Ground-state bootstrap of a Fermi–Pasta–Ulam–Tsingou chain with fixed ends

On the whole of ℝ³, with ħ = 1, H = ½(p_x² + p_y² + p_z²) + V and
  V = [x⁴ + (y − x)⁴ + (z − y)⁴ + z⁴] − 0.5x².
Bound the ground energy E₀ on both sides.

Bounds, including derived ones, are rounded outwards (lower ones down, upper ones up). Widths and growth factors come from the printed numbers, and keep two significant digits.

Expanded, V = 2x⁴ − 4x³y + 6x²y² − 4xy³ + 2y⁴ − 4y³z + 6y²z² − 4yz³ + 2z⁴ − 0.5x². The ground state is invariant under (x, y, z) → (−x, −y, −z). The partial derivatives of V are
  V_x = 8x³ − 12x²y + 12xy² − 4y³ − x
  V_y = −4x³ + 12x²y − 12xy² + 8y³ − 12y²z + 12yz² − 4z³
  V_z = −4y³ + 12y²z − 12yz² + 8z³
Stationarity, ⟨[H, O]⟩ = 0, gives
  O = xp_x: ⟨p_x²⟩ = 8⟨x⁴⟩ − 12⟨x³y⟩ + 12⟨x²y²⟩ − 4⟨xy³⟩ − ⟨x²⟩
  O = yp_y: ⟨p_y²⟩ = −4⟨x³y⟩ + 12⟨x²y²⟩ − 12⟨xy³⟩ + 8⟨y⁴⟩ − 12⟨y³z⟩ + 12⟨y²z²⟩ − 4⟨yz³⟩
  O = zp_z: ⟨p_z²⟩ = −4⟨y³z⟩ + 12⟨y²z²⟩ − 12⟨yz³⟩ + 8⟨z⁴⟩
  O = xp_y − yp_x: −4⟨x⁴⟩ + 4⟨x³y⟩ − 4⟨xy³⟩ − 12⟨xy²z⟩ + 12⟨xyz²⟩ − 4⟨xz³⟩ + 4⟨y⁴⟩ + ⟨xy⟩ = 0
  O = xp_z − zp_x: −8⟨x³z⟩ + 12⟨x²yz⟩ − 4⟨xy³⟩ − 12⟨xyz²⟩ + 8⟨xz³⟩ + 4⟨y³z⟩ + ⟨xz⟩ = 0
So E₀ = ⟨ε⟩, with ε = 6x⁴ − 12x³y + 18x²y² − 12xy³ + 6y⁴ − 12y³z + 18y²z² − 12yz³ + 6z⁴ − x².

Every state has ⟨O†O⟩ ≥ 0, and the ground state also has ⟨O†[H, O]⟩ ≥ 0, as O cannot lower its energy. For O = ∂_x + W, with a polynomial W, these are ⟨P⟩ ≥ 0 and ⟨N⟩ ≥ 0, where
  P = xV_x + W² − W_x, N = ½V_xx − 2WV_x + 0.5|∇W|², and likewise in the other variables.

From below:
  O = ∂_x + 1.5x − 0.6y − 0.1z: P₁ = 8x⁴ − 12x³y + 12x²y² − 4xy³ + 1.25x² − 1.8xy − 0.3xz + 0.36y² + 0.12yz + 0.01z² − 1.5
  O = ∂_y − 0.6x + 1.8y − 0.6z: P₂ = −4x³y + 12x²y² − 12xy³ + 8y⁴ − 12y³z + 12y²z² − 4yz³ + 0.36x² − 2.16xy + 0.72xz + 3.24y² − 2.16yz + 0.36z² − 1.8
  O = ∂_z − 0.1x − 0.6y + 1.7z: P₃ = −4y³z + 12y²z² − 12yz³ + 8z⁴ + 0.01x² + 0.12xy − 0.34xz + 0.36y² − 2.04yz + 2.89z² − 1.7
  ε − 0.5P₁ − 0.5P₂ − 0.5P₃ = 2x⁴ − 4x³y + 6x²y² − 4xy³ + 2y⁴ − 4y³z + 6y²z² − 4yz³ + 2z⁴ − 1.81x² + 1.92xy − 0.04xz − 1.98y² + 2.04yz − 1.63z² + 2.5
This equals 1.7 + vᵀGv, where the positive pivots of G's Gaussian elimination show that it is a sum of squares:
  v = (z², yz, y², xz, xy, x², 1), G = [2, −2, 0.97, 0, 0, −0.05, −0.815; −2, 4.06, −2, 0, 0.1, −0.16, 1.02; 0.97, −2, 2, −0.1, −2, 1.1, −0.99; 0, 0, −0.1, 0.1, 0.16, 0, −0.02; 0, 0.1, −2, 0.16, 3.8, −2, 0.96; −0.05, −0.16, 1.1, 0, −2, 2, −0.905; −0.815, 1.02, −0.99, −0.02, 0.96, −0.905, 0.8], pivots ≈ 2.0, 2.1, 1.0, 0.090, 0.036, 0.84, 0.015
Hence E₀ ≥ 1.7.

From above:
  O = ∂_x + 3.8x − 0.2y − 0.2z: N₄ = −60.8x⁴ + 94.4x³y + 3.2x³z − 96x²y² − 4.8x²yz + 35.2xy³ + 4.8xy²z − 1.6y⁴ − 1.6y³z + 19.6x² − 12.4xy − 0.4xz + 6y² + 6.76
  O = ∂_y − 0.2x + 3.9y − 0.1z: N₅ = −1.6x⁴ + 36x³y − 0.8x³z − 98.4x²y² + 2.4x²yz + 96.8xy³ − 7.2xy²z + 4.8xyz² − 1.6xz³ − 62.4y⁴ + 95.2y³z − 96y²z² + 33.6yz³ − 0.8z⁴ + 6x² − 12xy + 12y² − 12yz + 6z² + 7.63
  O = ∂_z − 0.2x − 0.1y + 3.8z: N₆ = −1.6xy³ + 4.8xy²z − 4.8xyz² + 3.2xz³ − 0.8y⁴ + 32.8y³z − 93.6y²z² + 92.8yz³ − 60.8z⁴ + 6y² − 12yz + 12z² + 7.245
  −ε − 0.13N₄ − 0.13N₅ − 0.13N₆ = 2.112x⁴ − 4.952x³y − 0.312x³z + 7.272x²y² + 0.312x²yz − 4.952xy³ − 0.312xy²z − 0.208xz³ + 2.424y⁴ − 4.432y³z + 6.648y²z² − 4.432yz³ + 2.008z⁴ − 2.328x² + 3.172xy + 0.052xz − 3.12y² + 3.12yz − 2.34z² − 2.81255
This equals −4.36 + vᵀGv:
  v = (z², yz, y², xz, xy, x², 1), G = [2.008, −2.216, 1.11, −0.104, −0.03, −0.123, −1.17; −2.216, 4.428, −2.216, 0.03, −0.03, −0.03, 1.56; 1.11, −2.216, 2.424, −0.126, −2.476, 1.23, −1.56; −0.104, 0.03, −0.126, 0.246, 0.186, −0.156, 0.026; −0.03, −0.03, −2.476, 0.186, 4.812, −2.476, 1.586; −0.123, −0.03, 1.23, −0.156, −2.476, 2.112, −1.164; −1.17, 1.56, −1.56, 0.026, 1.586, −1.164, 1.54745], pivots ≈ 2.0, 2.0, 1.3, 0.23, 0.087, 0.54, 0.045
Hence E₀ ≤ 4.36.

Give weight 1 to x, y and z and weight 2 to each momentum. Both conditions, for all O up to a total weight, and stationarity, for products of two such O, form a semidefinite program in the moments. Its least and greatest ⟨H⟩ bound E₀, and its duals are checked exactly. The width between the bounds is relative to the zero-point energy, E₀ − min V ≈ 2.66.

constraints | free moments | lower | upper | width | seconds
⟨V⟩ with position moments only | 21 | −0.0603 | none | — | 0.02
weight 2, without ⟨O†[H, O]⟩ ≥ 0 | 18 | 1.74 | none | — | 0.03
weight 2 (13 operators) | 18 | 1.74 | 3.90 | 0.81 | 0.05
weight 3 (32 operators) | 52 | 2.5972 | 2.692 | 0.036 | 0.2
weight 4 (71 operators) | 109 | 2.604544 | 2.6059 | 5.1×10⁻⁴ | 3
weight 5 (140 operators) | 225 | 2.60460192 | 2.6046057 | 1.4×10⁻⁶ | 37

Trial states give E₀ ≤ 2.92 (Hartree product) and E₀ ≤ 2.60460233 (24 oscillator states a variable). The bootstrap's upper bound passes the first at weight 3.

With constraints left out at weight 4, each bound's distance from the opposite end of the best interval, [2.60460192, 2.60460233], grows by the factor in brackets:

restriction | lower | upper
no O above weight 2 mixes three variables | 2.604508 (×1.6) | 2.6064 (×1.4)
⟨O†O⟩ only without momenta | 2.15 (×7800) | 2.81 (×160)
⟨O†[H, O]⟩ ≥ 0 only to weight 3, stationarity kept | 2.5972 (×130) | 2.692 (×67)
⟨O†O⟩ only to weight 3 | 2.5982 (×110) | 2.634 (×23)
no O of weight 4 acts on z | 2.6021 (×43) | 2.639 (×26)

The same constraints bound other means. The further columns are uncertified.

mean of | certified at weight 4 | a loose optimum at weight 2, without ⟨O†[H, O]⟩ ≥ 0 | Hartree product state
x² | [0.26878, 0.26966] | 0.42 | 0.21
y² | [0.26682, 0.26767] | 0.39 | 0.17
z² | [0.24340, 0.24395] | 0.35 | 0.20
xy | [0.10211, 0.10287] | 0.17 | 0 within 10⁻⁴
yz | [0.09113, 0.09172] | 0.14 | 0 within 10⁻⁴
xz | [0.04772, 0.04827] | 0.087 | 0 within 10⁻⁴
x⁴ | [0.19683, 0.19731] | 0.17 | 0.12
p_x² | [1.1195, 1.1206] | 0.74 | 1.20

O = 0.93x + y + 0.72z − 0.06x³ − 0.07x²y has zero mean, ⟨O[H, O]⟩ ≤ 1.121 and ⟨O²⟩ ≥ 0.954, so E₁ − E₀ ≤ 1.176 (diagonalization gives 1.170). The variance of y is at least 0.266, so the dipole sum rule makes its polarizability at least 4 × 0.266² ≥ 0.283. The harmonic approximation min V + ½Σω, with min V ≈ −0.060 and ω ≈ 0.54, 0.96, 1.51, gives 1.445, which is provably too low.